The first gap of a non-separable two-dimensional optical lattice, without searching the zone

An atom in the infinite continuum has H = −(∂x² + ∂y²) + V, of period 2π in each coordinate, with

V = −C₁ − 0.8 C₂ − 1.5 C₃ + 1.5 C₄
C₁ = cos x
C₂ = cos y
C₃ = cos x cos y
C₄ = cos 2y

All quantities are dimensionless, and Eₙ(k) is the nth Bloch level. Bound Δ = min E₂(k) − max E₁(k).

Bounds are rounded outwards (lower ones down, upper ones up). Percentages and bounds on Δ come from the printed numbers.

First compare with separable potentials. For factors in [−1, 1], a product falls short of 1 by at most the sum of their shortfalls, and is at most the mean of their squares. Both bounds are exact at the origin:

−1 + cos x + cos y ≤ C₃ ≤ 1/2 + (1/4) cos 2x + (1/4) cos 2y
V ≥ V₋ = −0.75 − cos x − 0.375 cos 2x − 0.8 cos y + 1.125 cos 2y
V ≤ V₊ = 1.5 − 2.5 cos x − 2.3 cos y + 1.5 cos 2y

Their bands are sums of one-dimensional bands, whose edges are periodic or antiperiodic levels. Leaving out the constants:

axis | V₋: band 1 starts above | V₋: band 2 starts above | V₊: band 1 ends below
x | −0.464 | 0.672 | −1.447
y | −0.287 | 0.173 | −1.005

So E₁ ≤ 1.5 − 1.447 − 1.005 = −0.952 and, exciting along y, E₂ ≥ −0.75 − 0.464 + 0.173 = −1.041. These bounds overlap, so they don't decide whether there is a gap.

Next put walls at x, y = ±π. Every Bloch state is allowed by free (Neumann) walls, and every state within hard (Dirichlet) walls obeys any Bloch condition. So at all k, E₂ is at least the second free level N₂, and E₁ at most the first hard level D₁. The box's states separate by parity. Term by term V ≥ −(1×1 + 0.8×1 + 1.5×1 + 1.5×1) = −4.8, and subdividing the cell proves V ≥ v = −2.95.

The factor cosⁿ(x/2) vanishes on the walls, and has ⟨−∂x²⟩ = n²/(8n − 4) and ⟨cos hx⟩ = n!²/[(n − h)!(n + h)!]. The product with n = 3 and 1 has kinetic energy 9/20 + 1/4, and ⟨C₁⟩ = 3/4, ⟨C₂⟩ = 1/2, ⟨C₃⟩ = 3/8 and ⟨C₄⟩ = 0. So D₁ ≤ −1.012.

N₂ is the least of the second all-even free level and the other parities' lowest ones.

In large bases of sines and cosines, Ritz's method and a Schur complement, with V ≥ −2.95 on the omitted functions, give:

walls | first function | its energy | lowest level | second level
free | 1 | 0 | [−1.153, −1.152] | [0.793, 0.794]
free | sin(y/2) | 0.65 | [−0.44964, −0.44963] | –
free | sin(x/2) | 0.75 | [0.197, 0.198] | –
free | sin(x/2) sin(y/2) | 1.025 | [0.534, 0.535] | –
hard | cos(x/2) cos(y/2) | −0.775 | [−1.12144, −1.12143] | –

So N₂ ≥ −0.44964, from the sin(y/2) level, D₁ ≤ −1.12143, and Δ ≥ 0.67179. Conversely, E₂ ≤ −0.44963 at k = (0, 1/2) and E₁ ≥ −1.12144 at (1/2, 1/2), so Δ ≤ 0.67181. Reflected in the walls, a box's states are Bloch states, and here the walls lose nothing within the precision. Smaller bases, with at least one function for each level, fall short of that upper bound on Δ as follows.

kinetic energy up to | free functions | N₂ ≥ | D₁ ≤ | Δ ≥ | relative shortfall | time
1 | 6 | −1.74 | −0.77 | −0.97 | 244% | 18 ms
2.5 | 13 | −1.14 | −1.02 | −0.12 | 118% | 38 ms
5 | 22 | −0.48 | −1.04 | 0.56 | 17% | 17 ms
10 | 39 | −0.4539 | −1.1198 | 0.6659 | 0.88% | 19 ms
20 | 71 | −0.44965 | −1.12121 | 0.67156 | 0.037% | 23 ms
40 | 139 | −0.44964 | −1.12143 | 0.67179 | 0.0030% | 33 ms

Moving one pair of walls to 0 and 2π gives N₂ ≥ −1.141 and D₁ ≤ 0.29 for x; N₂ ≥ −1.132 and D₁ ≤ −0.42 for y. Each of these fails to separate the bands.